Exact dimer ground states of a spin-(½, ½, 1, 1) chain with two dimers per cell

Each cell n ∈ ℤ has spins aₙ, bₙ, cₙ and dₙ of lengths ½, ½, 1 and 1 (ħ = 1), in that order. With Tₙ = aₙ + bₙ and Uₙ = cₙ + dₙ,

H = D + λV, D = Σₙ [0.5 Tₙ² + 0.5 Uₙ²], V = Σₙ [dₙ·Tₙ₊₁ − bₙ·Uₙ − aₙ₊₁·Uₙ].

Singlets on these dimers have energy 0. Bracket the range −λ₋ ≤ λ ≤ λ₊ in which no state is lower.

Bounds are rounded outwards (lower ones down, upper ones up), but values after ≈ are rounded to the nearest. Percentages come from the printed bounds.

If C is a spin, or a sum of spins, outside a dimer of total spin T, and has length at most ℓ, then −r T²/2 ≤ C·T ≤ ℓ T²/2, with r = 1 for ℓ = ½ and ℓ + 1 otherwise, the triplet being the worst case. H ≥ 0 as long as each dimer's term in D pays for its terms in λV.

For λ > 0, the terms of V, grouped by dimer, obey dₙ₋₁·Tₙ ≥ −2 Tₙ²/2 and −(bₙ + aₙ₊₁)·Uₙ ≥ −Uₙ²/2, so λ₊ ≥ 1/2. H is also the sum of the translates of

0.5 T₂² + 0.5 U₁² + λ[d₁·T₂ − b₁·U₁ − a₂·U₁],

which on b₁…b₂ first turns negative at |λ| = 1.1708 for total spin ½, 0.8517 for 3/2, 1.3600 for 5/2 and 4.0000 for 7/2, so λ₊ ≥ 0.851.

Any state with ⟨λV⟩ < 0 wins once |λ| > ⟨D⟩/|⟨V⟩|. Trial states that gained little or nothing are left out. As a product state that repeats every cell, couple c₁ + b₂ (spin 3/2) with d₁ to total spin ½, pointing up, so that ⟨c₁·d₁⟩ = −5/3, ⟨d₁·b₂⟩ = −5/6, ⟨cᶻ₁⟩ = 5/9, ⟨bᶻ₂⟩ = 5/18 and ⟨dᶻ₁⟩ = −1/3; point a₁ up. Per cell this has ⟨D⟩ = 11/9 and ⟨V⟩ = −95/81, so λ₊ ≤ 99/95 ≈ 1.0421. The best state of a finite run, with singlets elsewhere, gives λ₊ ≤ 1.0161 on c₁…b₂ (total spin 1), 0.9370 on a₁…b₂ (1), 0.9011 on c₁…b₃ (1) and 0.8907 on a₁…b₃ (1). Matrix-product states of bond dimension χ give λ₊ ≤ 0.68257/0.76860 ≤ 0.8881 (χ = 8) and 0.72680/0.82230 ≤ 0.8839 (χ = 16). Sharing each term among its copies in a cluster, equally or optimally, gives these lower bounds on λ₊:

best cluster tried of each length | equal shares | optimized | short of 0.8839 by | time
b₁…b₂ | 0.851 | 0.851 | 3.7% | 0.03 s
b₁…c₂ | 0.851 | 0.851 | 3.7% | 0.03 s
b₁…d₂ | 0.677 | 0.858 | 2.9% | 0.08 s
c₁…b₃ | 0.764 | 0.862 | 2.5% | 0.2 s
b₁…b₃ | 0.851 | 0.868 | 1.8% | 0.7 s
b₁…c₃ | 0.851 | 0.868 | 1.8% | 6 s

So 0.868 ≤ λ₊ ≤ 0.8839. The lower bound comes from the row b₁…b₃, and the upper from the state with χ = 16, by separate certificates that are not printed.

For λ < 0, the terms of −V, grouped by dimer, obey −dₙ₋₁·Tₙ ≥ −Tₙ²/2 and (bₙ + aₙ₊₁)·Uₙ ≥ −2 Uₙ²/2, so λ₋ ≥ 1/2. H is also the sum of the translates of

(1/12) T₁² + (5/12) T₂² + 0.5 U₁² + λ[d₁·T₂ − b₁·U₁ − a₂·U₁],

which on a₁…b₂ first turns negative at |λ| = 0.7447 for total spin 0, 0.7107 for 1, 0.9997 for 2 and 2.4020 for 3 (and no sooner for any other), so λ₋ ≥ 0.71.

As a product state that repeats every two cells, couple d₁ + a₂ (spin 3/2) with c₁ to total spin ½, pointing down, so that ⟨c₁·d₁⟩ = −5/3, ⟨c₁·a₂⟩ = −5/6, ⟨dᶻ₁⟩ = −5/9, ⟨aᶻ₂⟩ = −5/18 and ⟨cᶻ₁⟩ = 1/3; likewise d₂ + a₃ with c₂, pointing up; point b₁ up and b₂ down. Per cell this has ⟨D⟩ = 11/9 and ⟨V⟩ = 11/9, so λ₋ ≤ 1. Finite runs give λ₋ ≤ 0.8931 on a₁…b₂ (total spin 1), 0.8215 on c₁…b₃ (1) and 0.7989 on a₁…b₃ (0). Matrix-product states give λ₋ ≤ 1.2953/1.7378 ≤ 0.7454 (χ = 8) and 1.2173/1.6387 ≤ 0.7429 (χ = 16). Clusters give these lower bounds on λ₋:

best cluster tried of each length | equal shares | optimized | short of 0.7429 by | time
b₁…b₂ | 0.698 | 0.698 | 6.0% | 0.02 s
a₁…b₂ | 0.621 | 0.710 | 4.4% | 0.03 s
d₁…b₃ | 0.711 | 0.719 | 3.2% | 0.07 s
c₁…b₃ | 0.609 | 0.721 | 2.9% | 0.2 s
b₁…b₃ | 0.698 | 0.731 | 1.6% | 0.7 s
a₁…b₃ | 0.661 | 0.731 | 1.6% | 3 s

So 0.731 ≤ λ₋ ≤ 0.7429. The lower bound comes from the row b₁…b₃, and the upper from the state with χ = 16, by separate certificates that are not printed.